A particle on a graph of eight sites and nine bonds with four leads

A particle hops with amplitude −1 along the bonds 1–2, 2–3, 3–4, 3–5, 3–6, 4–7, 5–8, 6–7, 6–8, and along semi-infinite chains: one at site 2, one at site 3, one at site 4 and one at site 5. The graph's sites have energies ε, and the chains' sites 0. Is the bottom of the spectrum, E₀, a bound state below the band edge −2?
  (a) ε = (1, 1, 2, 0, 1, 0, 1, 0)
  (b) ε = (0, 2, 0, 2, 1, 1, 2, 0)
  (c) ε = (0, 0, 0, 0, 0, 0, 0, 0)
  (d) ε = (−1, 0, 0, −1, 0, −1, −1, 0)

Bounds are rounded outwards (lower ones down, upper ones up). Percentages come from the rounded numbers as printed.

(a) No hopping is positive, so for any positive ψ, H minus the ratios Hψ/ψ is a sum of squares. The least ratio is therefore a lower bound, even if ψ is not normalizable. Let ψ change by a factor x with each step out along a chain, where the ratio is then −x − 1/x. With x = 7/11 and ψ = (4, 10, 21, 23, 16, 25, 15, 19), Hψ on the graph is
  4 − 10 = −6, 10 − 4 − 21 − 70/11 = −235/11, 42 − 10 − 23 − 16 − 25 − 147/11 = −499/11, −21 − 15 − 161/11 = −557/11, 16 − 21 − 19 − 112/11 = −376/11, −21 − 15 − 19 = −55, 15 − 23 − 25 = −33, −16 − 25 = −41
The least ratio is −557/253 there and −170/77 outside, so E₀ ≥ −170/77 ≥ −2.2078.

For an upper bound, take x = 2/3 and ψ = (1, 3, 7, 8, 5, 8, 5, 6). A chain at site i has the amplitudes ψᵢx, ψᵢx², …, which add ψᵢ²x²/(1 − x²) to the squared norm and −2ψᵢ²x/(1 − x²) to the energy. Over the chains Σψᵢ² = 147, so ⟨H⟩ = [−2(3 + 21 + 56 + 35 + 56 + 40 + 30 + 40 + 48) + 1 + 9 + 98 + 25 + 25 − 147·(12/5)]/[273 + 147·(4/5)] = −4264/1953 ≤ −2.1833. As that is below −2, the particle binds.

Hence −2.2078 ≤ E₀ ≤ −2.1833, a gap of 13% of the trial state's binding energy (2.1833 − 2 = 0.1833). Numerically (uncertified) E₀ ≈ −2.1844, so the lower bound has 96% of the slack.

(b) With x = 7/12 and ψ = (4, 9, 29, 10, 16, 15, 6, 14), Hψ is
  −9, 18 − 4 − 29 − 21/4 = −81/4, −9 − 10 − 16 − 15 − 203/12 = −803/12, 20 − 29 − 6 − 35/6 = −125/6, 16 − 29 − 14 − 28/3 = −109/3, 15 − 29 − 6 − 14 = −34, 12 − 10 − 15 = −13, −16 − 15 = −31
The least ratio is −803/348 there and −193/84 outside, so E₀ ≥ −803/348 ≥ −2.3075.

For an upper bound, take x = 3/5 and ψ = (1, 3, 9, 3, 5, 5, 2, 4). Over the chains Σψᵢ² = 124, so ⟨H⟩ = [−2(3 + 27 + 27 + 45 + 45 + 6 + 20 + 10 + 20) + 18 + 18 + 25 + 25 + 8 − 124·(15/8)]/[170 + 124·(9/16)] = −2178/959 ≤ −2.2711. As that is below −2, the particle binds.

Hence −2.3075 ≤ E₀ ≤ −2.2711, a gap of 13% of the trial state's binding energy (2.2711 − 2 = 0.2711). Numerically E₀ ≈ −2.2768, so the lower bound has 84% of the slack.

(c) With x = 3/7 and ψ = (5, 14, 28, 17, 17, 19, 13, 13), Hψ is
  −14, −5 − 28 − 6 = −39, −14 − 17 − 17 − 19 − 12 = −79, −28 − 13 − 51/7 = −338/7, −28 − 13 − 51/7 = −338/7, −28 − 13 − 13 = −54, −17 − 19 = −36, −17 − 19 = −36
The least ratio is −54/19 there and −58/21 outside, so E₀ ≥ −54/19 ≥ −2.8422.

For an upper bound, take x = 2/5 and ψ = (1, 3, 6, 4, 4, 4, 3, 3). Over the chains Σψᵢ² = 77, so ⟨H⟩ = [−2(3 + 18 + 24 + 24 + 24 + 12 + 12 + 12 + 12) − 77·(20/21)]/[112 + 77·(4/21)] = −533/190 ≤ −2.8052. As that is below −2, the particle binds.

Hence −2.8422 ≤ E₀ ≤ −2.8052, a gap of 4.6% of the trial state's binding energy (2.8052 − 2 = 0.8052). Numerically E₀ ≈ −2.8113, so the lower bound has 84% of the slack.

(d) With x = 4/11 and ψ = (4, 8, 19, 18, 10, 19, 16, 9), Hψ is
  −4 − 8 = −12, −4 − 19 − 32/11 = −285/11, −8 − 18 − 10 − 19 − 76/11 = −681/11, −18 − 19 − 16 − 72/11 = −655/11, −19 − 9 − 40/11 = −348/11, −19 − 19 − 16 − 9 = −63, −16 − 18 − 19 = −53, −10 − 19 = −29
The least ratio is −63/19 there and −137/44 outside, so E₀ ≥ −63/19 ≥ −3.3158.

For an upper bound, take x = 1/3 and ψ = (1, 3, 8, 8, 4, 8, 7, 4). Over the chains Σψᵢ² = 153, so ⟨H⟩ = [−2(3 + 24 + 64 + 32 + 64 + 56 + 16 + 56 + 32) − 1 − 64 − 64 − 49 − 153·(3/4)]/[283 + 153·(1/8)] = −7894/2417 ≤ −3.2660. As that is below −2, the particle binds.

Hence −3.3158 ≤ E₀ ≤ −3.2660, a gap of 3.9% of the trial state's binding energy (3.266 − 2 = 1.266). Numerically E₀ ≈ −3.2693, so the lower bound has 93% of the slack.